Extinction rate of a population with one-way infection and hopping

Each site of an infinite chain is empty (0) or holds a particle (1). Strings of adjacent sites change as follows:
1 → 0 at rate 1
10 → 11 at rate 0.25
10 → 01 and 01 → 10 at rate 0.5 each
Bound the gap α above the empty state: the supremum of the rates at which the mean particle number decays exponentially from every finite start.

Bounds are rounded outwards (lower ones down, upper ones up). Percentages come from the printed bounds.

Let [w] count the occurrences of a pattern w, with * for any site, and let a prime denote the expected rate of change. Empty sites can be eliminated, as in [10] = [1] − [11]. Then
[1]′ = −0.75[1] − 0.25[11]
[11]′ = 0.25[1] − 3.25[11] + 1.25[1*1] − 0.25[111]

Lower bounds. These equations need not close. It is enough to find a combination F, at least a multiple of the particle number, with F′ ≤ −γF in every finite configuration; then α ≥ γ.
- F = [1] has F′ = −0.75[1] − 0.25[11]. On the configurations 1, 11, 101, 111, 1001, 1011, 1101, 1111, −F′/F is 0.75, 0.88, 0.75, 0.92, 0.75, 0.83, 0.83, 0.94. In general −F′ − 0.75F = 0.25[11] ≥ 0, so α ≥ 0.75.
- F = 10[1] − [11] = 9[1] + [01] has F′ = −7.75[1] + 0.75[11] − 1.25[1*1] + 0.25[111]. On the configurations 1, 11, 101, 111, 1001, 1011, 1101, 1111, −F′/F is 0.78, 0.78, 0.84, 0.81, 0.78, 0.82, 0.82, 0.83. In general −F′ − 0.77F = 0.05[1] + 0.02[11] + 1.25[101] + [111] ≥ 0, so α ≥ 0.77.

Upper bounds. Ending the process once its particles span more than 3 sites only speeds the decay. The shapes 1, 11, 101, 111 then have the generator G = [[−1.25,0.25,0,0], [2,−3.25,1,0.25], [2,1,−4.5,0.25], [0,2,1,−4.25]]. The vector f = (10, 14, 10, 11) has −Gf = (9, 12.75, 8.25, 8.75) ≤ 0.911f, so α ≤ 0.911. Widths 2, 4, 6, 9, 12 with f optimized give 1.03, 0.838, 0.796, 0.7839, 0.78265 (the last in 4 s).

An F with F′ ≥ −γF likewise gives α ≤ γ. Linear programs over the patterns up to each length, verified in integers, give:
length | α ≥ | α ≤ | seconds
1 | 0.750 | 1.00 | 0.2
2 | 0.7752 | 0.894 | 0.2
3 | 0.7809 | 0.828 | 0.2
4 | 0.78219 | 0.803 | 0.2
5 | 0.78244 | 0.7912 | 0.3
6 | 0.78249 | 0.7865 | 0.4
8 | 0.78250 | 0.78333 | 5

So 0.78250 ≤ α ≤ 0.78265, a width of 0.019% of the upper bound. Counts of single sites reach 96% of the upper bound.